24 + 8 + 4 unequal charges on the sphere S² with the long-range repulsion −r

36 classical particles lie on the unit sphere in ℝ³: 24 of kind A with charge q = 1, 8 of kind B with charge q = 2 and 4 of kind C with charge q = 10. A pair at chord distance r has the energy qq′ times −r. Enclose the lowest total energy E₀.

Bounds are rounded outwards (lower ones down, upper ones up). Unless stated otherwise, gaps come from the printed bounds.

With t = x·y = 1 − r²/2, two unit charges have f(t) = −(2 − 2t)^(1/2). The zonal polynomials of S² are P₁ = t, P₂ = (3t² − 1)/2, P₃ = (5t³ − 3t)/2, P₄ = (35t⁴ − 30t² + 3)/8, … By the addition theorem, Σ_ij z_i z_j P_k(t_ij) ≥ 0 for any weights z.

First take z = q. Then any h = Σ c_k P_k ≤ f with c₁, c₂, … ≥ 0 gives E₀ ≥ [6400c₀ − 456h(1)]/2, as Σq = 80 and Σq² = 456. That is the Delsarte–Yudin problem for M = 800/57 ≈ 14.035 equal particles. If their low multipoles vanished, a particle's partners would have Σ t^j = M⟨t^j⟩ − 1, with the uniform average ⟨t^j⟩, that is −1, 3.6784, −1, 1.807, −1, 1.005, … The best h of degree m touches f at the nodes t of their Gauss or Radau rule, with weights w, and proves 228 Σ w f. The table uses the unrounded t and w.
m | t (w) | f(t) | lower bound
1 | −0.077 (13.04) | −1.467 | −4362
2 | −1 (3.19), 0.223 (9.84) | −2.000, −1.247 | −4253.9
3 | −0.626 (6.23), 0.426 (6.8) | −1.803, −1.071 | −4223.7
4 | −1 (1.3), −0.399 (6.19), 0.501 (5.54) | −2.000, −1.673, −0.9993 | −4218.0
5 | −0.856 (2.6), −0.265 (5.38), 0.525 (5.05) | −1.927, −1.591, −0.9746 | −4217.0

A single h touches f at the same t for all pairs, whatever their charges. Instead give pairs of the kinds a and b their own h_ab = c_ab + Σ G_k[a, b] P_k ≤ f. If the matrices G_k are positive semidefinite, each multipole term T_k = ½ Σ_ij q_i q_j G_k[a_i, a_j] P_k(t_ij) is nonnegative, and E is a constant plus Σ_pairs qq′(f − h_ab) + Σ T_k. A certificate of degree 3, checked in interval arithmetic, is
h_AA = −1.34834 + 0.7815 P₁ + 0.1575 P₂ + 0.0603 P₃
h_AB = −1.34804 + 0.7795 P₁ + 0.1559 P₂ + 0.0569 P₃
h_AC = −1.35031 + 0.7592 P₁ + 0.1334 P₂ + 0.0323 P₃
h_BB = −1.34787 + 0.7777 P₁ + 0.1545 P₂ + 0.0538 P₃
h_BC = −1.35076 + 0.7574 P₁ + 0.1321 P₂ + 0.0305 P₃
h_CC = −1.3581 + 0.7377 P₁ + 0.1131 P₂ + 0.0174 P₃
The G_k pass an exact positivity test, with determinants 9.0×10⁻⁹, 2.8×10⁻⁹, 6.2×10⁻¹⁰. The constant is qq′c_ab for each pair, less ½q² Σ_k G_k[a, a] for each particle:
E₀ ≥ 276 × (−1.34834) + 384 × (−1.34804) + 960 × (−1.35031) + 112 × (−1.34787) + 640 × (−1.35076) + 600 × (−1.3581) − 12 × 0.9993 − 16 × 0.986 − 200 × 0.8682 = −4217.80224.

Semidefinite programs give the best certificates. The middle columns are the dual optimum's nearest shell with at least 0.05 partners, as t (partners), and are uncertified.
degree | A around A | A around B | A around C | B around B | B around C | C around C | lower bound | seconds
1 | 0.052 (23) | 0.04 (24) | −0.075 (24) | 0.028 (7) | −0.089 (8) | −0.219 (3) | −4358 | 0.1
2 | 0.399 (19.02) | 0.382 (18.73) | 0.214 (16.77) | 0.365 (6.15) | 0.194 (5.54) | −0.001 (2.67) | −4249.4 | 0.1
3 | 0.639 (14.45) | 0.622 (13.83) | 0.378 (10.22) | 0.605 (3.58) | 0.361 (4.05) | 0.128 (2.36) | −4217.7 | 0.2
6 | 0.833 (8.78) | 0.808 (5.88) | 0.478 (6.36) | 0.783 (3.05) | 0.454 (2.58) | 0.157 (2.61) | −4205.97 | 0.4
10 | 0.904 (5.46) | 0.87 (3.13) | 0.504 (2.55) | 0.84 (2.02) | 0.473 (2.64) | 0.198 (2.77) | −4204.258 | 0.7
16 | 0.915 (4.59) | 0.882 (2.43) | 0.516 (1.6) | 0.846 (1.88) | 0.478 (2.99) | 0.199 (2.77) | −4204.160 | 1.2
24 | 0.916 (4.52) | 0.882 (2.41) | 0.516 (1.61) | 0.845 (1.91) | 0.478 (2.98) | 0.199 (2.77) | −4204.159 | 2.8

The best of 800 numerical descents (point group C1) has its nearest pairs in these ranges (up to four in a row).
pairs | t (partners) | energy of all such pairs
A around A | 0.94 to −0.45 (22.5), −0.52 to −0.6 (0.42), −0.68 (0.08) | −267.104
A around B | 0.9 to 0.81 (2.38), 0.75 to −0.68 (20.25), −0.76 (0.5), −0.84 to −0.89 (0.88) | −486.858
A around C | 0.56 to 0.54 (1.75), 0.23 to −0.01 (5), −0.08 to −0.99 (17.25) | −1546.299
B around B | 0.85 to 0.84 (1.5), 0.66 (0.25), 0.45 to 0.43 (0.75), 0.3 (0.25) | −152.068
B around C | 0.53 to 0.5 (3), 0.004 to −0.04 (1.25), −0.5 to −0.55 (2.25), −0.62 (0.25) | −917.537
C around C | 0.2 to 0.18 (2.5), −0.89 (0.5) | −834.072
So −4204.159 ≤ E₀ ≤ −4203.938. Relative to the correlation energy (the 241.3 saved over random positions), the gap is 5.4% with a single h of degree 5, and with matrices 64% at degree 1, 19% at 2, 5.7% at 3, 0.84% at 6, 0.13% at 10, 0.092% at 16 and 0.092% at 24.

From unrounded values, the last gap comes from T₂ (30%), T₃ (10%), T₇ (8%), T₈ (8%) and other terms, each no larger (44% in all). In the degree-24 certificate, the top eigenvectors of G₁, G₂, …, times the charges, weight a C 9.66, 8.01, 5.08, 1.82, −0.83, −2.11 times as much as an A, against the charge ratio 10.